The mean square radius and contact density of an exciton in Haken's polaron potential, for l = 0

One particle moves in the 3D continuum with H = −½∇² + V, where V = −1/r − exp(−r)/(6r) − exp(−2r)/(6r). Its lowest state with angular momentum l = 0 is ψ, with energy E₀. Enclose the mean square radius ⟨r²⟩ and the contact density 2π|ψ(0)|², using trial functions that are exp(−κr) times a polynomial of n terms. Bounds are rounded outwards. Widths are taken from the printed bounds; other table entries, intermediate steps and diagnostics use unrounded values.

The bound τ is rounded up, except where it multiplies another number. The table's energies E and the margin after “within” are rounded up too.

The exponentials are at most 1, so V ≥ −4/(3r), and the second l = 0 level is at least that Coulomb problem's, β = −2/9.

Take the radial trial function φ = g = exp(−5r/4). Averages over the density g²r² are [rᵏ exp(−μr)] = (125/16)(k + 2)!/(5/2 + μ)^(k + 3). Hφ = hg, with h = 1/(4r) − 25/32 − exp(−r)/(6r) − exp(−2r)/(6r). So E = [h] = 5/16 − 25/32 − 125/1176 − 125/1944 = −243605/381024 ≈ −0.63934, and [h²] ≈ 0.413773, which before rounding leaves the variance σ² ≈ 0.0050133. By Temple and Eckart, φ's angle to ψ has tan θ ≤ τ = σ/(β − E) = 0.070804/0.41712 ≈ 0.170.

A small angle alone does not bound an unbounded A. But expanding ⟨ψ|A|φ⟩ about either state shows that their means differ by at most τ(Δ + Δ_ψ), where Δ and Δ_ψ are the standard deviations of A in φ and ψ. For A = r², φ has ⟨A⟩ = 48/25 = 1.92 and ⟨A²⟩ = 1152/125, so Δ = 2.352. The gap limits ψ's spread: Aψ's excited part has the energy ½⟨A′²⟩, so Δ_ψ² ≤ ⟨A′²⟩/(2(β − E)) = 4.795⟨r²⟩. The unknown X = ⟨r²⟩ then obeys X ≤ 2.319 + 0.3717√X, so X ≤ 2.959. From below, A ≥ 0 is enough (Weinhold): ⟨A⟩ ≥ ⟨ψ|A|φ⟩²/1.920 ≥ (1.920 − 0.1697×2.352)²/(1.920(1 + τ²)) ≈ 1.170.

Schwinger's identity gives 2π|ψ(0)|² = ⟨V′⟩, so take A = V′ = 1/r² + (1/(6r²) + 1/(6r)) exp(−r) + (1/(6r²) + 1/(3r)) exp(−2r), which lies between 0 and 4/(3r²) ≤ 32T/3 by Hardy's inequality. For l = 0, the kinetic energy T obeys T/2 − 4/(3r) ≥ −16/9, so T ≤ 2(H + 16/9). The error δ = φ − ψ cos θ has ‖δ‖² ≤ τ²/(1 + τ²) = 0.02801 and, by Temple, ⟨δ|H − E₀|δ⟩ = E − E₀ ≤ σ²/(β − E) = 0.01202. So ⟨δ|T|δ⟩ ≤ 2(0.0120 + 0.0280×1.138) < 0.0879. In φ, ⟨A⟩ = 191525/47628 ≈ 4.021, and since √⟨A⟩ is a norm, cos θ √⟨A⟩ in ψ is within 0.968 of 2.005. That gives [1.07, 9.10] for 2π|ψ(0)|².

Each row takes the round κ with the least τ, in a range set by a numerical estimate of ⟨r⟩, with round coefficients up to n = 2 and Ritz vectors beyond, all evaluated in exact rationals. The times leave out the search:
n | κ | ms | E | σ | τ | ⟨r²⟩ in φ | in ψ | ⟨V′⟩ in φ | in ψ
1 | 5/4 | 0.6 | −0.639342 | 0.0708 | 0.170 | 1.920 | [1.17, 2.96] | 4.021 | [1.07, 9.10]
2 | 4/3 | 1 | −0.638009 | 0.0556 | 0.134 | 1.810 | [1.24, 2.58] | 4.259 | [1.68, 8.15]
3 | 3/2 | 3 | −0.640043 | 0.00924 | 0.0222 | 2.052 | [1.94, 2.18] | 3.971 | [3.47, 4.50]
4 | no smaller τ found | – | – | – | – | – | – | – | –
6 | 8/5 | 9 | −0.640075 | 0.00150 | 0.00360 | 2.071 | [2.052, 2.092] | 3.963 | [3.88, 4.05]
8 | 5/3 | 15 | −0.640075 | 0.000183 | 0.000440 | 2.0711 | [2.0688, 2.0737] | 3.963 | [3.952, 3.973]
12 | 7/4 | 34 | −0.640075 | 3.88×10⁻⁶ | 9.28×10⁻⁶ | 2.07110 | [2.07105, 2.07116] | 3.96293 | [3.96271, 3.96315]

The last intervals are 0.0053% and 0.011% of their middles wide. Finite differences (uncertified) give ⟨r²⟩ = 2.071 and 2π|ψ(0)|² = 3.963, and the rest of the spectrum from −0.138, so β keeps 83% of the gap. The worked φ's true tan θ is 0.031, against 0.17. For ⟨r²⟩, the true Δ_ψ is 2.61, against the last row's bound of 3.15. The worked φ's own value at the origin would give 3.906, and its ⟨V′⟩ is 4.021.